Lower bounds from spin-reflection positivity for an acyclic C₁₂H₁₄ hydrocarbon in the Pariser–Parr–Pople model

The molecule is C₁₂H₁₄, with the SMILES C=CC=CC(=C)C(=C)C=CC=C. Its 12 carbons, numbered in that order, have one π orbital each, and the 11 bonds are 1–2–3–4–5–6, 7–8, 9–10–11–12, 5–7 and 7–9. The Hamiltonian is H = −Σ tᵢⱼhᵢⱼ + U Σ nᵢ↑nᵢ↓ + Σ Vᵢⱼ(nᵢ − 1)(nⱼ − 1), where hᵢⱼ = Σσ (c†ᵢσ cⱼσ + h.c.) hops along a bond. The hopping tᵢⱼ is 2.2 eV on 2–3, 4–5, 5–7, 7–9 and 10–11, and 2.6 eV on the other bonds, with U = 11.13 eV. The geometry is idealized as flat, with bonds of 1.4 Å and 120° angles; 1–2–3–4, 2–3–4–5, 3–4–5–7, 4–5–7–9, 5–7–9–10, 7–9–10–11 and 9–10–11–12 are trans. The last sum has each pair of atoms once. At r Å apart, Vᵢⱼ is the Mataga–Nishimoto form U/(1 + Ur/14.4) rounded to 0.01 eV, which at the shortest distances gives 5.35 eV at 1.40 Å, 3.87 eV at 2.425 Å and 3.52 eV at 2.80 Å.

E(M) is the lowest energy of this finite lattice model with 12 π electrons and Sᶻ = M, that is, with total spin at least M. We certify these energies and the spin gap.

Bounds are rounded outwards (lower ones down, upper ones up), unless marked ≈. Differences and percentages come from the printed numbers, and errors marked < are rounded up.

Atoms 1, 3, 5, 8, 9 and 11 form one sublattice, against six in the other, and we start from half the difference, M = 0. Exchange particles and holes for the down spins, with a sign on one sublattice. A state becomes a 924×924 matrix W, indexed by the occupations a of six up electrons and b of six down holes. H acts as L(W) = TW + WT + D∘W, where T is the spinless hopping, ∘ multiplies entries, and D(a, b) = ½Σᵢⱼ Vᵢⱼ(aᵢ − bᵢ)(aⱼ − bⱼ) with Vᵢᵢ = 11.13 eV. Moving one electron from atom 1 to 2 costs D = 11.13 − 5.35 = 5.78 eV. The matrix V has no eigenvalue below 4.57 eV, so the cross term −a·Vb is minus a Gram matrix.

Replacing a Hermitian W by |W| can't raise that term and changes no other, so some lowest state has W₀ ⪰ 0 (Lieb). If W ≻ 0 and L(W) ⪰ eW, then E(0) tr(W₀W) = tr(W₀L(W)) ≥ e tr(W₀W). This matrix form of Barta's bound needs only 924×924 factorizations for 853,776 amplitudes. The Hückel levels are ±5.040, ±4.128, ±3.538, ±2.531, ±1.436 and ±1.155 eV. W = 1 has L(W) = 2T, so the lowest six give e ≈ 2×(−17.828) = −35.656 eV. The best determinant found gives −18.51262 eV and a converged Lanczos vector −21.64080 eV. Errors below are measured from the latter, as shares of the correlation energy between the two, 3.12818 eV.

The matrix exp(−βT) is a projected spin-density-wave state, and multiplying its entries by exp(−gD), a Jastrow factor, keeps it positive (β and g are in 1/eV). With tr W² = 1 and δ = 10⁻⁷ added to the diagonal, the largest e and the Rayleigh quotient bracket E(0) (a dash is below −100):

β | g = 0 | g = 0.02 | g = 0.05 | g = 0.07 | g = 0.1
0.15 | [−25.7, −14.8] | [−26.4, −13.9] | [−27.5, −12.5] | [−28.1, −11.5] | [−29.1, −10.1]
0.3 | [−68, −18.9] | [−28.4, −18.9] | [−23.7, −18.2] | [−24.4, −17.5] | [−25.6, −16.2]
0.4 | [–, −19.3] | [−63, −19.8] | [−22.9, −19.8] | [−23.2, −19.4] | [−24.4, −18.4]
0.7 | [–, −18.6] | [–, −19.8] | [−47, −20.94] | [−27.6, −21.20] | [−23.9, −20.93]
1.5 | [–, −17.6] | [–, −19.1] | [−78, −20.6] | [−58, −21.17] | [−45, −21.28]
3 | [–, −17.4] | [–, −18.9] | [–, −20.5] | [−81, −21.10] | [−61, −21.24]

The best lower bound here, at β = 0.4 and g = 0.05, errs by 40%, and the best upper bound, at β = 1.5 and g = 0.1, by 12%. The latter state's own lower bound is worse than that of W = 1. Lanczos vectors grown from W = 1 needn't be positive, so δ is tuned for their lower bounds.

steps | least eigenvalue of W | δ | E(0) ≥ | error | E(0) ≤ | error
4 | −0.04 | 0.1 | −27.96 | 202% | −16.787 | 155%
8 | −0.02 | 0.1 | −24.67 | 97% | −20.837 | 26%
12 | −0.007 | 0.1 | −28.49 | 219% | −21.607 | 1.1%
16 | −0.001 | 0.01 | −28.54 | 221% | −21.64007 | 0.023%
24 | −8×10⁻⁶ | 3×10⁻⁵ | −22.32 | 22% | −21.64080 | <0.0004%

After 82 Lanczos steps, W's eigenvalues begin 0.821, 0.265, 0.245, 0.212 and 0.185, and 64 of the 924 are below 10⁻⁷. With δ = 10⁻¹⁰ it proves −21.64082 ≤ E(0) ≤ −21.64080 eV, in 13 s. Other sectors go the same way.

M | size of W | free electrons | E(M) ≥ | E(M) ≤ | E(M) − E(M − 1)
0 | 924 | −35.656 | −21.6409 | −21.6408 | –
1 | 792 | −33.346 | −19.9500 | −19.9499 | [1.6908, 1.6910]
2 | 495 | −30.474 | −18.0142 | −18.0141 | [1.9357, 1.9359]
3 | 220 | −25.412 | −14.8793 | −14.8792 | [3.1348, 3.1350]
4 | 66 | −18.336 | −10.5624 | −10.5622 | [4.3168, 4.3171]
5 | 12 | −10.080 | −5.8565 | −5.8564 | [4.7057, 4.7060]
6 | 1 | 0.000 | 0.0000 | 0.0000 | [5.8564, 5.8565]

So the ground state is a singlet, and the lowest state of higher spin is 1.6908 to 1.6910 eV above it, against 2.310 eV for free electrons.